The ground-state spin of Fe₈ as a sawtooth ring of 4 triangles

All 8 sites are Fe³⁺ (s = 5/2). H = Σ J Sᵢ·Sⱼ over 12 bonds (model values, cm⁻¹):
J = 60 on 1–3, 1–7, 3–5, 5–7
J = 30 on 1–2, 1–8, 2–3, 3–4, 4–5, 5–6, 6–7, 7–8
Without diagonalizing, which total spin from 0 to 20 has the least energy E(S)? M is the total Sᶻ.

Bounds are rounded outwards (lower ones down, upper ones up). Differences and the percentage come from the printed bounds.

Lieb–Mattis fails on the loop 1–2–3–1, with its 3 antiferromagnetic bonds. A best collinear state turns 3, 7 down and frustrates 1–2, 1–8, 4–5, 5–6, for an energy −3000 + 2×750 = −1500 and |M| = 10. Others tie with it at |M| = 0 and 5.

S(A) sums the spins on the sites A, and a ⊗ b → c gives the sizes of two spins and of their sum. In a coupled state Sᵢ acts as gᵢS(A) (projection theorem), with g = 1 at first. Joining A to B adds the energy K times the product S(A)·S(B), where K = Σ J gᵢgⱼ over the bonds between them:
  Align S(1,5) to 5: g = 1/2.
  Align S(2,4,6,8) to 10: g = 1/4.
  Align S(3,7) to 5: g = 1/2.
  S(1,5) with S(3,7), 5 ⊗ 5 → 2: product (6 − 30 − 30)/2 = −27, K = 4×60×(1/2)×(1/2) = 60, energy −1620; g scales by 1/2 and 1/2.
  S(1,3,5,7) with S(2,4,6,8), 2 ⊗ 10 → 8: product (72 − 6 − 110)/2 = −22, K = 8×30×(1/4)×(1/4) = 15, energy −330.
So min E ≤ −1620 − 330 = −1950, with S = 8. A matrix-product state certifies E(0) ≤ −1986.9. Any sector with a lower bound above that is out.

Split H − 150M into solvable pieces, whose minima add up to a lower bound. M′ is a piece's own M:
  15 S(1,2,3)² − 75M′ is least at spin 3/2: 15×3.75 − 75×(3/2) = −56.25; likewise S(1,7,8)², S(3,4,5)² and S(5,6,7)²
  30 S(1,5)·S(3,7) is least at 5 ⊗ 5 → 0: 30×(−30) = −900
Bonds in several pieces get their full J: 2×30 = 60 on 1–3 (and bonds equivalent by symmetry). The pieces' fields total 2×75 = 150 on 1, 3, 5, 7; 75 on 2, 4, 6, 8. The field missing on single spins costs at most 4×75×(5/2) = 750. Subtract the squares' s(s+1) terms, 1575. The sum is −4×56.25 − 900 − 750 − 1575 = −3450, so at M = S, E(S) ≥ −3450 + 150S. That reaches −1986.9 at S ≈ 9.75, and excludes S ≥ 10.

A moment bound minimizes ⟨H⟩ requiring only ⟨O†O⟩ ≥ 0 for spin polynomials O of a given degree (at degree 3, scalars and vectors on connected sites), and that S² acts as S(S+1) in the moments used. Optimality adds two facts about a sector's lowest state: ⟨[H, Sᵢ·Sⱼ×Sₖ]⟩ = 0, and ⟨[O, [H, O]]⟩ ≥ 0 for O = Σ c Sᵢ·Sⱼ. Certified bounds on E(S) (costs are for S = 0), with a dash where one wasn't run:
S | multiplets | degree 1 (6 moments, <0.1 s) ≥ | degree 2 (71, <0.1 s) ≥ | + optimality (71, <0.1 s) ≥ | + degree 3 (309, 0.4 s) ≥ | trial ≤
0 | 2666 | −2362.6 | −2049.8 | −2034.7 | −1999.2 | −1986.9
1 | 7700 | −2362.6 | −2050.5 | −2037.2 | −2002.1 | −1984.3
2 | 11,900 | −2362.6 | −2050.0 | −2038.7 | −2003.8 | −1983.4
3 | 14,875 | −2362.6 | −2047.9 | −2038.5 | −2004.5 | −1980.3
4 | 16,429 | −2362.6 | −2044.5 | −2035.6 | −2004.1 | −1976.1
5 | 16,576 | −2362.6 | −2038.6 | −2030.0 | −2002.8 | −1971.2
6 | 15,520 | −2362.6 | −2029.9 | −2022.2 | −2000.0 | −1969.6
7 | 13,600 | −2362.6 | −2017.5 | −2011.9 | – | −1974.1
8 | 11,200 | −2362.6 | −1998.0 | −1994.0 | – | −1974.2
9 | 8680 | −2351.3 | −1940.2 | – | – | –
The spins not listed are already excluded.

Degree 1 removes none; degree 2 removes S = 9; optimality removes none; degree 3 removes none. E(0) is enclosed to 12.3 cm⁻¹ (0.62% of 1986.9). The bounds don't decide among S = 0 to 8. The trial energy for S = 1 is 2.6 cm⁻¹ above that for 0, and E(1) is enclosed to 17.8.

Uncertified, symmetrized ⟨Sᵢ·Sⱼ⟩ at S = 0 in the last relaxation (trial state in brackets), for one bond of each symmetry class: −1.89 (−1.82) on 1–2, −6.44 (−6.46) on 1–3.